Adsorbed layer on the checkerboard lattice, with V₁, V₂, V₃ and Y

The infinite checkerboard lattice consists of the integer points (x, y) with x + y odd, with metric R² = x² + y². Only symmetries that also keep the grid of points with x and y both even count. Each site has an occupation n = 0 or 1, and H = Σ V nᵢnⱼ + Σ Y nᵢnⱼnₖnₗ, counting each pair once, with couplings labelled by symmetry class. The particles model adatoms on the bridge sites of an fcc(100) face, ignoring any lower symmetry of the substrate. Y acts on every image of the square (1,0), (0,1), (2,1), (1,2) (1/2 per site).

class | R² | example | pairs per site
1 | 2 | (1,0) to (0,1) | 2
2 | 4 | (−1,0) to (1,0) | 1
3 | 8 | (−1,0) to (1,2) | 2

Bound the least energy per site E₀ at each coverage θ from 0 to 1, for (V₁, V₂, V₃, Y) = (8, 1, 2, −2), (10, 1, 1, −2), (10, 5, 2, 2), (3, 2, 1, −1) and (8, 4, 3, 1).

With spatial averages θ = ⟨n⟩, P = ⟨nᵢnⱼ⟩ and U = ⟨nᵢnⱼnₖnₗ⟩, the energy per site is E = 2V₁P₁ + V₂P₂ + 2V₃P₃ + (1/2)YU. An inequality that holds in every state of a small cluster can be averaged over all the cluster's symmetry images. That makes it a linear constraint on these moments in any configuration, periodic or not. Below, a, b, c, … are the values on a cluster's sites, in order, and brackets give the classes of their pairs. Coexisting domains of two structures attain the chord between their points (θ, E). Kanamori's method proves a chord to be E₀ by writing E minus the chord as a sum of nonnegative terms.

For (8, 1, 2, −2), E = 16P₁ + P₂ + 4P₃ − U. A search of periodic cells suggests these structures, with moments (θ, P₁, P₂, P₃, U):
I: the empty lattice; (0, 0, 0, 0, 0); E = 0
II: particles only where y ≡ 1 mod 4 (4-site cell); (1/4, 0, 0, 0, 0); E = 0
III: particles only where y ≡ 0 mod 3 (6-site cell); (1/3, 0, 1/6, 0, 0); E = 1/6
IV: particles only where x ≡ 0 mod 2 (2-site cell); (1/2, 0, 1/2, 1/2, 0); E = 5/2
V: vacancies only where y ≡ 0 mod 3 (6-site cell); (2/3, 1/3, 1/2, 1/3, 0); E = 43/6
VI: vacancies only where y ≡ 1 mod 4 (4-site cell); (3/4, 1/2, 1/2, 1/2, 1/2); E = 10
VII: the full lattice; (1, 1, 1, 1, 1); E = 20

On the square a (1,0), b (0,1), c (2,1), d (1,2), add these lines, whose means follow the arrows:
  ab + ac + bd + cd → 4P₁
  −4abcd → −4U
Over 2⁴ states the least sum is 0, so L₁ = P₁ − U ≥ 0.
Chord I–II is exact, as E = L₁ + 15P₁ + P₂ + 4P₃ ≥ 0.
On the square a (0,−1), b (−1,0), c (1,0), d (0,1) [ab, ac, bd, cd in class 1; ad, bc in 2], the integer N = a+b+c+d has ⟨N⟩ = 4θ and ⟨N²⟩ = 4θ + 8P₁ + 4P₂, so (N−1)(N−2) ≥ 0 gives L₂ = 1 − 4θ + 4P₁ + 2P₂ ≥ 0.
Chord II–III is exact, as E − (2θ − 1/2) = L₁ + (1/2)L₂ + 13P₁ + 4P₃ ≥ 0.
On (0,−1), (1,0), (2,1) [ab, bc in 1; ac in 3], (a+b+c−1)(a+b+c−2) ≥ 0 gives L₃ = 1 − 3θ + 2P₁ + P₃ ≥ 0.
Chord III–IV is exact, as E − (14θ − 9/2) = L₁ + (1/2)L₂ + 4L₃ + 5P₁ ≥ 0.
On the sites of L₂, N = a+b+c+d has ⟨N⟩ = 4θ and ⟨N²⟩ = 4θ + 8P₁ + 4P₂, so (N−2)(N−3) ≥ 0 gives L₄ = 3 − 8θ + 4P₁ + 2P₂ ≥ 0.
On a (−1,0), b (1,0), c (0,1), d (2,1), e (1,2), add:
  −2(c + d + e) → −6θ
  bc + bd + ce + de → 4P₁
  −2ab → −2P₂
  2ae → 2P₃
  cd − be → 0, in a further class 2′, with R² = 4
  −bcde → −U
Over 2⁵ states the least sum is −3, so L₅ = 3 − 6θ + 4P₁ − 2P₂ + 2P₃ − U ≥ 0.
Chord IV–V is exact, as E − (28θ − 23/2) = L₃ + 2L₄ + (3/2)L₅ + (1/2)U ≥ 0.
On (−1,0), (1,2) [in class 3], L₆ = ⟨(1−a)(1−b)⟩ = 1 − 2θ + P₃ ≥ 0.
On (1,0), (0,1) [in class 1], L₇ = ⟨(1−a)(1−b)⟩ = 1 − 2θ + P₁ ≥ 0.
Chord V–VI is exact, as E − (34θ − 31/2) = (3/2)L₄ + L₅ + 2L₆ + 6L₇ ≥ 0.
On (−1,0), (1,0) [in class 2], L₈ = ⟨(1−a)(1−b)⟩ = 1 − 2θ + P₂ ≥ 0.
Chord VI–VII is exact, as E − (40θ − 20) = L₁ + 4L₆ + 15L₇ + L₈ ≥ 0.

So at chemical potential μ the ground state has θ = 1/4 for 0 < μ < 2, θ = 1/3 for 2 < μ < 14, θ = 1/2 for 14 < μ < 28, θ = 2/3 for 28 < μ < 34 and θ = 3/4 for 34 < μ < 40. A linear program at fixed θ also bounds E₀, starting from the range that the one-site moment leaves each term alone (Fréchet's inequalities). The table gives its bound at the θ of II, III, IV, V and VI as larger clusters are admitted, and the worst gap there, relative to the 43/16 by which IV beats a random arrangement with the same θ, which has E = 83/16.

θ | 1/4 | 1/3 | 1/2 | 2/3 | 3/4 | gap
each term alone (Fréchet) | −1/4 | −1/3 | −1/2 | 19/3 | 39/4 | 112%
plus L on ≤ 3 sites | −1/4 | −1/3 | 3/2 | 19/3 | 39/4 | 37%
plus L on ≤ 4 sites | 0 | 1/6 | 5/2 | 41/6 | 10 | 12%
plus L on ≤ 5 sites | 0 | 1/6 | 5/2 | 43/6 | 10 | 0

For (10, 1, 1, −2), E = 20P₁ + P₂ + 2P₃ − U. The candidates are:
I: θ = 0, E = 0
II: θ = 1/4, E = 0
III: θ = 1/3, E = 1/6
IV: θ = 1/2, E = 3/2
VI: θ = 3/4, E = 11
VII: θ = 1, E = 22

Chord I–II is exact, as E = L₁ + 19P₁ + P₂ + 2P₃ ≥ 0.
Chord II–III is exact, as E − (2θ − 1/2) = L₁ + (1/2)L₂ + 17P₁ + 2P₃ ≥ 0.
Chord III–IV is exact, as E − (8θ − 5/2) = L₁ + (1/2)L₂ + 2L₃ + 13P₁ ≥ 0.
Chord IV–VI is exact, as E − (38θ − 35/2) = (3/2)L₄ + L₅ + 10L₇ ≥ 0.
Chord VI–VII is exact, as E − (44θ − 22) = L₁ + 2L₆ + 19L₇ + L₈ ≥ 0.
So θ = 1/4 for 0 < μ < 2, θ = 1/3 for 2 < μ < 8, θ = 1/2 for 8 < μ < 38 and θ = 3/4 for 38 < μ < 44.

For (10, 5, 2, 2), E = 20P₁ + 5P₂ + 4P₃ + U. The candidates are:
I: θ = 0, E = 0
II: θ = 1/4, E = 0
III: θ = 1/3, E = 5/6
IV: θ = 1/2, E = 9/2
V: θ = 2/3, E = 21/2
VIII: vacancies only at (3,0), (−2,1), (0,1), (3,2), with periods (4,4), (4,−4) (16-site 2√2×2√2 cell); (3/4, 1/2, 1/2, 1/2, 1/4); E = 59/4
IX: vacancies only where 2x − y ≡ 0 mod 5 (10-site √5×√5 cell); (4/5, 3/5, 3/5, 3/5, 1/5); E = 88/5
VII: θ = 1, E = 30

Chord I–II is exact, as E = 20P₁ + 5P₂ + 4P₃ + U ≥ 0.
Chord II–III is exact, as E − (10θ − 5/2) = (5/2)L₂ + 10P₁ + 4P₃ + U ≥ 0.
Chord III–IV is exact, as E − (22θ − 13/2) = (5/2)L₂ + 4L₃ + 2P₁ + U ≥ 0.
Chord IV–V is exact, as E − (36θ − 27/2) = 3L₃ + 3L₄ + (1/2)L₅ + (3/2)U ≥ 0.
On a (−1,0), b (1,0), c (0,1), d (2,1), e (−1,2), f (1,2), add:
  −c − 2(b + f) − 3(a + e) → −11θ
  ac + ce → 2P₁
  ab + ef → 2P₂
  af + be → 2P₃
  ae − cd → 0, in class 2′
  bcdf → U
Over 2⁶ states the least sum is −5, so L₉ = 5 − 11θ + 2P₁ + 2P₂ + 2P₃ + U ≥ 0.
Chord V–VIII is exact, as E − (51θ − 47/2) = (3/2)L₄ + 2L₆ + 12L₇ + L₉ ≥ 0.
Chord VIII–IX is exact, as E − (57θ − 28) = 2L₆ + 18L₇ + 3L₈ + L₉ ≥ 0.
On the sites of L₁, add:
  2(a + b + c + d) → 8θ
  −3(ab + ac + bd + cd) → −12P₁
  4abcd → 4U
Over 2⁴ states the least sum is 0, so L₁₀ = 2θ − 3P₁ + U ≥ 0.
Chord IX–VII is exact, as E − (62θ − 32) = 4L₆ + 23L₇ + 5L₈ + L₁₀ ≥ 0.
So θ = 1/4 for 0 < μ < 10, θ = 1/3 for 10 < μ < 22, θ = 1/2 for 22 < μ < 36, θ = 2/3 for 36 < μ < 51, θ = 3/4 for 51 < μ < 57 and θ = 4/5 for 57 < μ < 62. At θ = 1/2 the linear program's bound, with Fréchet's inequalities always kept, drops from 9/2 to 15/4 without L₃. No other single L matters there.

For (3, 2, 1, −1), E = 6P₁ + 2P₂ + 2P₃ − (1/2)U. The candidates are:
I: θ = 0, E = 0
II: θ = 1/4, E = 0
III: θ = 1/3, E = 1/3
X: particles only at (1,0), (0,1), (2,1), (1,2), with periods (4,0), (0,4) (8-site 2×2 cell); (1/2, 1/4, 0, 0, 1/4); E = 11/8
VI: θ = 3/4, E = 19/4
VII: θ = 1, E = 19/2

Chord I–II is exact, as E = (1/2)L₁ + (11/2)P₁ + 2P₂ + 2P₃ ≥ 0.
Chord II–III is exact, as E − (4θ − 1) = (1/2)L₁ + L₂ + (3/2)P₁ + 2P₃ ≥ 0.
Chord III–X is exact, as E − ((25/4)θ − 7/4) = (1/2)L₁ + L₂ + (3/4)L₃ + (5/4)P₃ ≥ 0.
On a (0,−1), b (−1,0), c (1,0), d (0,1), e (2,1), f (1,2), add:
  −(c + d + e + f) − 2(a + b) → −8θ
  ab + ac + bd + ce + df → 5P₁
  ae + bf → 2P₃
  −cdef → −U
Over 2⁶ states the least sum is −3, so L₁₁ = 3 − 8θ + 5P₁ + 2P₃ − U ≥ 0.
Chord X–VI is exact, as E − ((27/2)θ − 43/8) = (1/8)L₁ + L₄ + (5/4)L₆ + (3/8)L₁₁ ≥ 0.
Chord VI–VII is exact, as E − (19θ − 19/2) = (1/2)L₁ + 2L₆ + (11/2)L₇ + 2L₈ ≥ 0.
So θ = 1/4 for 0 < μ < 4, θ = 1/3 for 4 < μ < 25/4, θ = 1/2 for 25/4 < μ < 27/2 and θ = 3/4 for 27/2 < μ < 19.

For (8, 4, 3, 1), E = 16P₁ + 4P₂ + 6P₃ + (1/2)U. The candidates are:
I: θ = 0, E = 0
II: θ = 1/4, E = 0
III: θ = 1/3, E = 2/3
XI: particles only at (0,−3), (1,−2), (1,0), (0,1), (2,1), (1,4), (3,4), (0,7), with periods (4,0), (2,10) (20-site cell); (2/5, 1/10, 1/10, 0, 0); E = 2
X: θ = 1/2, E = 33/8
V: θ = 2/3, E = 28/3
VIII: θ = 3/4, E = 105/8
IX: θ = 4/5, E = 157/10
VII: θ = 1, E = 53/2

Chord I–II is exact, as E = 16P₁ + 4P₂ + 6P₃ + (1/2)U ≥ 0.
Chord II–III is exact, as E − (8θ − 2) = 2L₂ + 8P₁ + 6P₃ + (1/2)U ≥ 0.
Chord III–XI is exact, as E − (20θ − 6) = 2L₂ + 4L₃ + 2P₃ + (1/2)U ≥ 0.
On a (0,−1), b (2,−1), c (−1,0), d (1,0), e (0,1), f (2,1), g (1,2), add:
  g − 2(d + f) − 3(b + c + e) − 4a → −16θ
  3ce + 2(ac + ad + bd + df) + eg − 2fg → 10P₁
  2(ae + bf) → 4P₂
  3cg + 2(af + be) → 7P₃
  2ab − 2dg → 0, in class 2′
  bc − bg → 0, in a further class 4, with R² = 10
  2defg → 2U
Over 2⁷ states the least sum is −5, so L₁₂ = 5 − 16θ + 10P₁ + 4P₂ + 7P₃ + 2U ≥ 0.
Chord XI–X is exact, as E − ((85/4)θ − 13/2) = (3/2)L₂ + (15/4)L₃ + (1/4)L₁₂ + (1/2)P₃ ≥ 0.
On the sites of L₁₁, add:
  −(e + f) − 2(a + b + c + d) → −10θ
  ac + bd + cd → 3P₁
  ad + bc → 2P₂
  ae + bf → 2P₃
  cdef → U
Over 2⁶ states the least sum is −4, so L₁₃ = 4 − 10θ + 3P₁ + 2P₂ + 2P₃ + U ≥ 0.
Chord X–V is exact, as E − ((125/4)θ − 23/2) = (17/4)L₃ + (3/2)L₄ + (3/4)L₆ + (1/2)L₁₃ ≥ 0.
Chord V–VIII is exact, as E − ((91/2)θ − 21) = (3/2)L₄ + 5L₆ + 9L₇ + (1/2)L₉ ≥ 0.
Chord VIII–IX is exact, as E − ((103/2)θ − 51/2) = 5L₆ + 15L₇ + 3L₈ + (1/2)L₉ ≥ 0.
Chord IX–VII is exact, as E − (54θ − 55/2) = 6L₆ + (35/2)L₇ + 4L₈ + (1/2)L₁₀ ≥ 0.
So θ = 1/4 for 0 < μ < 8, θ = 1/3 for 8 < μ < 20, θ = 2/5 for 20 < μ < 85/4, θ = 1/2 for 85/4 < μ < 125/4, θ = 2/3 for 125/4 < μ < 91/2, θ = 3/4 for 91/2 < μ < 103/2 and θ = 4/5 for 103/2 < μ < 54. At θ = 1/2 the linear program's bound drops from 33/8 to 120/31 without L₃. No other single L matters there.

The searches whose results were kept took 1 s.